5 repelling beads joined by 8 springs into a wheel with 4 spokes

Classical beads a to e move in a plane. Each of the springs ab, ac, ae, bc, bd, be, cd, de has the energy r²/2, and each of the 10 pairs of beads adds 1/r³, r being their distance. Springs can cross. Enclose the lowest energy E₀.

Bounds are rounded outwards (lower ones down, upper ones up), the best c down, and energies in other dimensions up. Unless stated otherwise, gaps come from the printed bounds.

For any w > 0, 1/r³ ≥ m(w) − wr²/2 with m = (5/2)(w/3)^(3/5), and equality at w = 3/r⁵. Giving each pair a weight w leaves Σ m(w) plus a quadratic form in the positions, with the matrix Ω = L − L(w), where L is the springs' graph Laplacian and L(w) that of the weights. So Ω ⪰ 0 proves E₀ ≥ Σ m(w).

Equal weights. The degrees are 3, 4, 3, 3, 3, and det(λ − L) = λ(λ − 3)²(λ − 5)². Its lowest nonzero root, 3, must cover the eigenvalue 5w of L(w), so w = 0.6 and E₀ ≥ 9.51.

Paths. There are 8, 2 pairs at graph distances D = 1, 2. Try w = c/D⁵. By Cauchy–Schwarz a pair's r² is at most D times the sum of r² along a shortest path, so it loads each spring there by c/D⁴, shared equally among such paths. The loads, divided by c, are
ac ae cd de: 1 + (2/3)/16 = 1.0417
ab bc bd be: 1 + (1/3)/16 = 1.0208
Loads up to 1 keep Ω ⪰ 0, so c ≈ 0.9600. The unrounded c gives m ≈ 1.2619, 0.1577 and E₀ ≥ 10.41. Testing Ω directly allows c = 0.9795, for 10.53.

Free weights. E is convex in the Gram matrix of the beads, so its minimum in 4 dimensions is easy to find, and its unrounded distances give the best w, here rounded down.
pairs | D | r | w | m | r in 2D
ab bc bd be | 1 | 1.246 | 1 | 1.2932 | 1.07
ac ae cd de | 1 | 1.287 | 0.849 | 1.1722 | 1.52
ad ce | 2 | 1.820 | 0.15 | 0.4143 | 2.14
Ω has the diagonal 0.152, 0, 0.152, 0.152, 0.152, and exact elimination finds only the positive pivots 0.152, 0.002, 0.002. So E₀ ≥ 10.69. Weights of 14 digits (<0.01 s) give 10.69, and with the best of 150 descents in 2D,
10.69 ≤ E₀ ≤ 11.50.

Relative to the upper bound, the gap is 17% with equal weights, 9.5% with paths, 8.4% with the best c and 7.0% with free weights. The relaxed optimum spans 3 dimensions (numerically), with Σx² = 1.66, 1.66, 0.579 along its principal axes. The trial has Σx² = 2.30, 2.30. Of the gap, from unrounded values, under 0.1% is the quadratic form Ω, and the tangents lose over 99.9%, led by the rows of ab (46.6%), ac (45.4%) and ad (8.0%). The best energies found in 1D (18.03) and in 3D (10.70) obey the same bound.